Lowest energy at 3 flux quanta per cell in a square lattice with plane group p4mm

A spinless charge in the infinite plane has H = (−i∇ − A)² + V, with

V = 0.1 C₁ − 0.1 C₂
C₁ = cos x + cos y
C₂ = cos 2x cos y + cos x cos 2y

Lengths are in units of a/2π and energies of (2πħ/a)²/2m, for a square of side a. Reciprocal vectors G = (h, j) have integer entries, and |G|² = h² + j². The field B = curl A is uniform, and B times the cell's area is 2π × 3. Bound the bottom E₀ of the spectrum.

Bounds are rounded outwards (lower ones down, upper ones up) unless marked ≈, and the factors exp(−X/2) and √(1 − exp(−X)) below are rounded up. Percentages come from the printed numbers.

The cell's area is 4π², so B ≈ 0.47746483, and without V the Landau levels are (2n + 1)B. Term by term V ≥ −(0.1×2 + 0.1×2) = −0.4, and subdividing the cell proves V ≥ v = −0.201. Hence E₀ ≥ B + v ≥ 0.2764. By the diamagnetic inequality, E₀ is also at least its value with no field, which plane waves put above −0.0110. To mix the two, let K = (−i∇ − A)² ≥ B and write H = 0.9K + (0.1K + V). The bracket is at least the bottom of −0.1∇² + V, which plane waves put above −0.0718. So E₀ ≥ 0.9B − 0.0718 ≥ 0.3579, better than either.

Let P project on the lowest Landau level. It turns a wave exp(iG·r) into exp(−X/2) times a unitary, with X = |G|²/2B. These are the waves of V and V²:

wave | G² | sum of coefficients' sizes ≤ | X | exp(−X/2) ≤
C₁ | 1 | 2 | 1.047 | 0.593
C₂ | 5 | 2 | 5.24 | 0.073
C₃ = cos x cos y | 2 | 1 | 2.094 | 0.351
C₄ = cos 2x + cos 2y | 4 | 2 | 4.19 | 0.124
C₅ = cos 2x cos 2y | 8 | 1 | 8.38 | 0.016
C₆ = cos 3x cos y + cos x cos 3y | 10 | 2 | 10.5 | 0.006
C₇ = cos 4x + cos 4y | 16 | 2 | 16.8 | 0.001
C₈ = cos 3x cos 3y | 18 | 1 | 18.8 | 0.001
C₉ = cos 4x cos 2y + cos 2x cos 4y | 20 | 2 | 20.9 | 0.001

So ‖PVP‖ ≤ 0.2×0.593 + 0.2×0.073 = 0.1332. Each wave leaks out of the level with amplitude √(1 − exp(−X)), so the squared coupling to higher levels is at most (0.2×0.806 + 0.2×0.998)² ≤ 0.1302. It's also at most ‖PV²P‖, and
V² = 0.015 + 0.005 C₃ − 0.0025 C₄ − 0.02 C₅ − 0.005 C₆ + 0.0025 C₇ + 0.005 C₈ + 0.0025 C₉
makes that at most 0.015 + 0.005×0.351 + 0.005×0.124 + 0.02×0.016 + 0.01×0.006 + 0.005×0.001 + 0.005×0.001 + 0.005×0.001 ≤ 0.0178. The two blocks of H are at least B − 0.1332 ≥ 0.34426 and 3B + v ≥ 1.23139. The 2×2 matrix with that diagonal and squared coupling 0.0178 gives E₀ ≥ 0.3246, which is no improvement. From above, the level's Gaussian state damps each wave by exp(−X). Centred at (1, 1)π, where C₁ ≈ −2.00 and C₂ ≈ −2.00, it gives E₀ ≤ 0.4084.

The unitaries for (1, 0) and (0, 1) commute up to exp(±2πi × 1/3), so they reduce to 3×3 clock and shift matrices, times phases exp(iθ₁) and exp(iθ₂). Now let P keep N levels. At each θ, Ritz's method gives an upper bound. Any E < (2N + 1)B + v is a lower one if no eigenvalue falls below it on subtracting [PV²P − (PVP)²]/[(2N + 1)B + v − E] (Schur). The best state's energy is stationary in θ, so a grid of half-spacing δ misses it by at most ½Σ|V(G)|(|h| + |j|)²δ² ≈ 1.00δ², an allowance that the lower bounds include.

N | (2N + 1)B + v | E₀ ≥ | E₀ ≤ | width/(B − E₀) | allowance for θ | time
1 | 1.23 | 0.3843 | 0.3939 | 11% | 4.2×10⁻⁵ | 0.4 s
2 | 2.19 | 0.3887 | 0.3924 | 4.3% | 4.2×10⁻⁵ | 0.3 s
4 | 4.10 | 0.3904 | 0.3920 | 1.8% | 4.2×10⁻⁵ | 0.4 s
8 | 7.92 | 0.390850 | 0.390935 | 0.098% | 4.6×10⁻⁶ | 0.8 s
20 | 19.38 | 0.3908656 | 0.3908704 | 0.0055% | 4.6×10⁻⁶ | 2.7 s

So 0.3908656 ≤ E₀ ≤ 0.3908704, and the lattice lowers the energy by between 0.0865944 and 0.0865993. The lowest level's upper bound alone finds 97% of the proved 0.0865944. At other fields:

flux quanta | B | E₀ | B − E₀
0 | 0 | [−0.0110, −0.0109] | [0.0109, 0.0110]
2 | 0.31831 | [0.2466, 0.2468] | [0.0715, 0.0718]
3 | 0.47746483 | [0.3908656, 0.3908704] | [0.0865944, 0.0865993]
6 | 0.95493 | [0.8473, 0.8475] | [0.1074, 0.1077]